Onsager's bound for 14 line charges in a round harmonic trap

14 classical line charges (or point vortices) move in a plane: 8 of kind A (charge q = 1, stiffness s = 1) and 6 of kind B (charge q = 1, stiffness s = 6). A pair at distance r has the energy −qq′ ln r, and the trap gives each particle qsρ²/2, where ρ is its distance from the centre. Enclose the lowest energy E₀.

Bounds are rounded outwards (lower ones down, upper ones up). Percentage gaps come from the printed bounds.

Onsager's idea is to smear each charge over a disc of radius a. By Newton's theorem that can only lower the repulsions, and it adds the self-energy q²(1/8 − ½ ln a). The result is a charged fluid, whose energy is convex in its density, so it can't lie below the fluid's equilibrium.

The fluid. A layer that encloses the charge y balances at ρ² = y/s, and adds (y/2)(1 − ln(y/s)) per unit charge, whose integral is y²(3/8 − ¼ ln(y/s)). Stiffer kinds lie inside, with empty gaps between them.
kind | y | ρ | energy
B | 0 to 6 | 0 to 1 | 13.500
A | 6 to 14 | 2.449 to 3.742 | −53.188
The total is −39.688.

Smearing also raises a particle's trap energy by (1/4)qsa². The two costs are least at a² = q/s, when the disc has the fluid's density, and then total q²(3/8 − ½ ln a). The table uses the unrounded a.
kind | a | cost each | cost in all
A | 1 | 0.375 | 3.000
B | 0.4082 | 0.82294 | 4.938
Subtracting 7.938 gives E₀ ≥ −47.626.

The best of 300 numerical descents gives −47.626 ≤ E₀ ≤ −47.191. Its particles lie at these ρ:
kind | fluid | crystal | 2a | median distance to the nearest particle of any kind
A | 2.45–3.74 | 8 at 3.08 | 2.00 | 2.36
B | 0.00–1.00 | 1 at 0.00, 5 at 0.71 | 0.82 | 0.71

Overlapping discs account for 1.1% of the gap (uncertified, from unrounded values): 5 BB pairs within 0.82, the closest at 0.71. The rest is the smeared crystal's energy above the fluid's. Relative to Σq² = 14, the gap is 3.1%. Other shapes, each at its best size, do no better:
smearing | lower bound | gap
hollow rings | −48.31 | 8.0%
Gaussian clouds | −47.896 | 5.0%
discs of one radius, 0.564 | −48.95 | 13%